Classical Heisenberg spins on the NbO net, with J₁, J₂ and J₄′

The infinite NbO net consists of the integer points (x, y, z) with one or two odd coordinates, with metric R² = x² + y² + z². Each site has a classical unit vector S in three dimensions, and H = Σ J Sᵢ·Sⱼ, counting each pair once, with couplings labelled by symmetry class.

class | R² | example | pairs per site
1 | 1 | (1,0,0) to (1,1,0) | 2
2 | 2 | (1,0,0) to (0,1,0) | 4
4′ | 4 | (−1,0,0) to (1,0,0), no site at its midpoint | 1

Bound the ground-state energy per site, E₀, for (J₁, J₂, J₄′) = (12, 1, 3), (−5, 2, 3), (−1, −1, 1) and (5, 3, 4).

Decimal bounds are rounded outwards (lower ones down, upper ones up). Gaps come from the printed bounds.

The Luttinger–Tisza method relaxes |S| = 1 on every site to ⟨|S|²⟩ = 1 on average. The energy is then a quadratic form in Fourier modes, so E₀ ≥ min λ(k), where λ is the lowest eigenvalue of Λ = ½ Σ J e^(ik·r), summed over the separations r from one sublattice to another. Here k·r = ux + vy + wz, and the sublattices are those of (0,0,1), (0,1,0) and (1,0,0). The nonzero upper entries are
Λ₁₁ = J₄′ cos 2w
Λ₁₂ = J₁ cos u + 2J₂ cos v cos w
Λ₁₃ = J₁ cos v + 2J₂ cos u cos w
Λ₂₂ = J₄′ cos 2v
Λ₂₃ = J₁ cos w + 2J₂ cos u cos v
Λ₃₃ = J₄′ cos 2u

Symmetric points of the zone, with some exact eigenvalues, are:
k₁ = (0°, 0°, 0°): J₄′ − J₁ − 2J₂ (×2), 2J₁ + 4J₂ + J₄′
k₂ = (180°, 0°, 0°): J₁ − 2J₂ + J₄′ (×2), 4J₂ + J₄′ − 2J₁
k₃ = (90°, 90°, 0°): −J₁ − J₄′, J₁ − J₄′, J₄′
k₄ = (90°, 90°, 90°): −J₄′ (×3)

For (12, 1, 3), in terms of each class's mean C = ⟨Sᵢ·Sⱼ⟩, the energy per site is E = 24C₁ + 4C₂ + 3C₄′ ≥ −31. A squared sum of the spins a, b, c, … of a cluster is never negative, and averaging it over the cluster's symmetry images constrains these means. Brackets give the classes of its pairs. Elaborate squares can do better than simple ones, but are listed only where they match the best bound from λ.
On the square a (0,−1,0), b (−1,0,0), c (1,0,0), d (0,1,0) [ab, ac, bd, cd in class 2; ad, bc in 4′], ⟨|b + c − a − d|²⟩ = 4 − 8C₂ + 4C₄′, so L₁ = 1 − 2C₂ + C₄′ ≥ 0.
On the rectangle a (−1,0,0), b (1,0,0), c (−1,1,0), d (1,1,0) [ac, bd in 1; cd in a further class 4, with R² = 4; ab in 4′; ad, bc in a further class 5, with R² = 5], ⟨|b + 2d − a − 2c|²⟩ = 10 + 8C₁ − 2C₄′ − 8C₄ − 8C₅, so 5 + 4C₁ − C₄′ − 4C₄ − 4C₅ ≥ 0. On a (0,−1,0), b (−1,0,0), c (1,0,0), d (0,1,0), e (1,0,1), f (0,1,1) [ce, df in 1; ab, ac, bd, cd, ef in 2; ae, bf, cf, de in a further class 3, with R² = 3; ad, bc in 4′; af, be in 5], ⟨|b + 2c + e − a − 2d − f|²⟩ = 12 + 8C₁ − 20C₂ + 8C₄′ − 12C₃ + 4C₅, so 3 + 2C₁ − 5C₂ + 2C₄′ − 3C₃ + C₅ ≥ 0. On a (1,0,0), b (0,1,0), c (1,1,0), d (2,1,0), e (1,2,0), f (1,1,2) [ac, bc, cd, ce in 1; ab, ad, be, de in 2; ae, bd in 4; cf in 4′; af, bf, df, ef in 5], ⟨|a + b + 3c + d + e + f|²⟩ = 14 + 24C₁ + 8C₂ + 6C₄′ + 4C₄ + 8C₅, so 7 + 12C₁ + 4C₂ + 3C₄′ + 2C₄ + 4C₅ ≥ 0. On a (1,0,−1), b (1,0,0), c (0,1,0), d (1,1,0), e (2,1,0), f (1,0,1) [ab, bd, bf, cd, de in 1; ad, bc, be, df in 2; ac, ae, cf, ef in 3; af, ce in 4], ⟨|a + 3b + c + 3d + e + f|²⟩ = 22 + 42C₁ + 24C₂ + 8C₃ + 4C₄, so 11 + 21C₁ + 12C₂ + 4C₃ + 2C₄ ≥ 0. Adding these four with weights 2, 4, 1 and 3 cancels C₃, C₄ and C₅ and leaves L₂ = 62 + 91C₁ + 20C₂ + 9C₄′ ≥ 0. So E + 17 = (12/19)L₁ + (5/19)L₂ + (1/19)(1 + C₁) ≥ 0.
In floating point, λ = −11, −17, −15, −3 at the symmetric points. The least found is −17, at k₂.
Collinear spins at azimuth k·r + φ on the site at r (one φ for each sublattice), with k = (180°, 0°, 0°), φ = (0°, 0°, 180°), all at polar angle 90° (as whenever none is given), have C = (−1, 1, 1) and E = −17. So E₀ = −17. Relative to the size of the upper bound, the gaps were 82% (bonds) and 0 (squares). The lower bound used only ⟨|S|²⟩ = 1, so it holds for every mode. The uniform mode has eigenvalue 31, so at magnetization M, E ≥ −17 + 48M², and a field h ≥ 96, which adds −hM, saturates the spins.

For (−5, 2, 3), E = −10C₁ + 8C₂ + 3C₄′ ≥ −21.
On (1,0,0), (0,1,0), (1,1,0) [ac, bc in 1; ab in 2], ⟨|2c − a − b|²⟩ = 6 − 8C₁ + 2C₂, so L₃ = 3 − 4C₁ + C₂ ≥ 0.
On the regular octahedron a (0,0,−1), b (0,−1,0), c (−1,0,0), d (1,0,0), e (0,1,0), f (0,0,1) [ab, ac, ad, ae, bc, bd, bf, ce, cf, de, df, ef in 2; af, be, cd in 4′], ⟨|a + b + c + d + e + f|²⟩ = 6 + 24C₂ + 6C₄′, so L₄ = 1 + 4C₂ + C₄′ ≥ 0. So E + 21/2 = (5/2)L₃ + (11/8)L₄ + (13/8)(1 + C₄′) ≥ 0.
Here λ = 1, −6, −8, −3 at the symmetric points. The least found is −8, at k₃. A grid of N steps along each reciprocal period misses at most B(2π/N)²/8, where B sums bounds on Λ's second derivatives in those phases. With B = 87/4, the grids N = 8, 64, 8192 (refined only where needed, in interval arithmetic) each have the least λ = −8, and so prove E₀ ≥ −9.7, −8.027, −8.0001, in 0.7 s.
Coplanar spins with k = (180°, 0°, 0°), φ = (0°, −120°, −60°) have C = (1/2, −1/2, 1) and E = −6. Noncoplanar spins with periods (1,1,1), (−1,3,−1), (−1,−1,3), pointing along [0,1,−1] at (1,0,0); [−1,0,1] at (0,1,0); [1,−1,0] at (0,0,1); [−1,1,0] at (1,1,0); [1,0,−1] at (1,0,1); [0,−1,1] at (0,1,1); [−1,0,−1] at (2,1,0); [0,1,1] at (1,2,0); [1,1,0] at (2,0,1); [−1,−1,0] at (0,2,1); [0,−1,−1] at (1,0,2); [1,0,1] at (0,1,2), have C = (1/2, 0, −1) and E = −8. So −8.0001 ≤ E₀ ≤ −8. The gaps were 163% (bonds), 31% (squares) and 0.0013% (Luttinger–Tisza, all from the grid and rounding).

For (−1, −1, 1), E = −2C₁ − 4C₂ + C₄′ ≥ −7. Better, E + 5 = L₁ + 2(1 − C₁) + 2(1 − C₂) ≥ 0.
Here λ = −5, −1, −2, −1 at the symmetric points. The least found is −5, at k₁.
Collinear spins with k = (0°, 0°, 0°), φ = (0°, 0°, 0°) have C = (1, 1, 1) and E = −5. So E₀ = −5. The gaps were 40% (bonds) and 0 (squares).

For (5, 3, 4), E = 10C₁ + 12C₂ + 4C₄′ ≥ −26. Better, E + 894/91 = (10/91)L₂ + (223/91)L₄ + (51/91)(1 + C₄′) ≥ 0.
Here λ = −7, 3, −9, −4 at the symmetric points. The least found is −9, at k₃. With B = 117/4, the grids N = 8, 64, 8192 each have the least λ = −9, and so prove E₀ ≥ −11.3, −9.036, −9.0001, in 0.9 s.
Coplanar spins with k = (180°, 180°, 0°), φ = (0°, 60°, −60°) have C = (−1/2, −1/2, 1) and E = −7. Coplanar spins with k = (90°, 90°, 0°), φ = (0°, 0°, 180°) and polar angles (0°, 117.3°, 117.3°) have C = (−0.498860, −0.235647, −0.052854) and E ≤ −8.0277. Noncoplanar spins with periods (1,1,1), (−1,3,−1), (−1,−1,3), pointing along [1,0,−1] at (1,0,0); [1,−1,0] at (0,1,0); [0,−1,−1] at (0,0,1); [0,1,1] at (1,1,0); [−1,1,0] at (1,0,1); [−1,0,1] at (0,1,1); [−1,−1,0] at (2,1,0); [−1,0,−1] at (1,2,0); [0,−1,1] at (2,0,1); [0,1,−1] at (0,2,1); [1,0,1] at (1,0,2); [1,1,0] at (0,1,2), have C = (−1/2, 0, −1) and E = −9. So −9.0001 ≤ E₀ ≤ −9. The gaps were 189% (bonds), 9.2% (squares) and 0.0011% (Luttinger–Tisza, all from the grid and rounding).